Two electrons in a prolate quantum dot

Two electrons in a trap with frequencies 1.2, 1.2 and 1 have the relative Hamiltonian H = p² + ¼[1.44(x² + y²) + z²] + λ/r on ℝ³, in oscillator units, with λ = 14. E₁ ≤ E₂ ≤ … are its triplet levels that are even in z, with angular momentum 3 about that axis.

Bounds, including ρ, are rounded outwards (lower ones down, upper ones up). Gaps come from the printed numbers.

At λ = 0, the levels (i + ½) + 1.2(j + 1), with i even and j = 3, 5, …, begin with 5.3 at (0, 3), 7.3 at (2, 3), 7.7 at (0, 5), 9.3 at (4, 3), 9.7 at (2, 5), 10.1 at (0, 7), 11.3 at (6, 3), 11.7 at (4, 5), 12.1 at (2, 7), 12.5 at (0, 9) and 13.3 at (8, 3). The tangent 14/r ≥ 21/3.38 − 7r²/3.38³ takes 0.7251 off each squared trap frequency, leaving modes 0.5243 and 0.8455. So E₁ ≥ 9.857 from 6.2130 + 0.5 × 0.5243 + 4 × 0.8455 and E₂ ≥ 10.905 from 6.2130 + 2.5 × 0.5243 + 4 × 0.8455.

Trial functions are rᵏ Y(l, m = 3) exp(−0.275r²), with θ the angle from the z axis and |l| ≤ k ≤ D. H sends rᵏ to [l(l + 1) − k(k + 1)]rᵏ⁻² + λrᵏ⁻¹ + (1.1k + 1.65)rᵏ + (0.0575 − 0.11 cos²θ)rᵏ⁺², and between l = 3, 5 and 7, cos²θ has diagonal 1/9, 41/117, 93/221 and couplings √(16/891) and √(72/1859).

Levels rise with λ, and if Eₙ₊₁ ≥ ρ, a state with mean η < ρ and variance σ² proves Eₙ ≥ η − σ²/(ρ − η). So start from E₁₁ ≥ 13.3, and raise λ while the Ritz value of E₁₀ (D = 28) stays under that.
λ | Ritz values just below η | η − σ²/(ρ − η) | from here on
2.25 | 10.87, 11.87, 12.29, 12.72 | 13.2346 − (1.7×10⁻²¹)/(13.3 − 13.2346) | E₁₀ ≥ 13.234
3.75 | 10.79, 11.38, 12.25, 12.67 | 13.1298 − (2.1×10⁻¹⁹)/(13.234 − 13.1298) | E₉ ≥ 13.129
5.25 | 10.73, 11.21, 11.87, 12.62 | 13.0518 − (1.6×10⁻¹⁸)/(13.129 − 13.0518) | E₈ ≥ 13.051
6.75 | 10.07, 11.13, 11.63, 12.36 | 12.98203 − (2.87×10⁻¹⁸)/(13.051 − 12.98203) | E₇ ≥ 12.982
8.5 | 9.86, 10.65, 11.58, 12.12 | 12.9183 − (1.7×10⁻²²)/(12.982 − 12.9183) | E₆ ≥ 12.918
11.25 | 9.31, 10.63, 11.53, 12.28 | 12.8668 − (9.5×10⁻²²)/(12.918 − 12.8668) | E₅ ≥ 12.866
13.25 | 9.95, 11.19, 12.15 | 12.7791 − (1.9×10⁻²⁰)/(12.866 − 12.7791) | E₄ ≥ 12.779

At λ = 14, take ρ = 12.779. On the lowest three Ritz vectors, each negative eigenvalue μ of H − ρ against (H − ρ)² gives one of Lehmann's lower bounds ρ + 1/μ, from E₃ down. E₁'s gap is relative to its Coulomb shift 4.88.
D | functions | E₃ | E₂ | E₁ | σ² for E₁ | gap | time
6 | 6 | [12.23, 12.40] | [11.34, 11.47] | [10.1811, 10.1830] | 0.0043 | 0.039% | 7 ms
8 | 12 | [12.3743, 12.3808] | [11.3861, 11.3936] | [10.181807, 10.181842] | 8.8×10⁻⁵ | 0.00072% | 10 ms
12 | 30 | [12.3802712, 12.3802734] | [11.3906610, 11.3906644] | [10.181824200, 10.181824206] | 1.3×10⁻⁸ | 1.2×10⁻⁷% | 20 ms
For E₁ alone, ρ = 10.905 would have served too. E₁'s trial state has weights 0.9779, 0.0218, 0.0003 in l = 3, 5, 7, and under 0.0001 in each other l.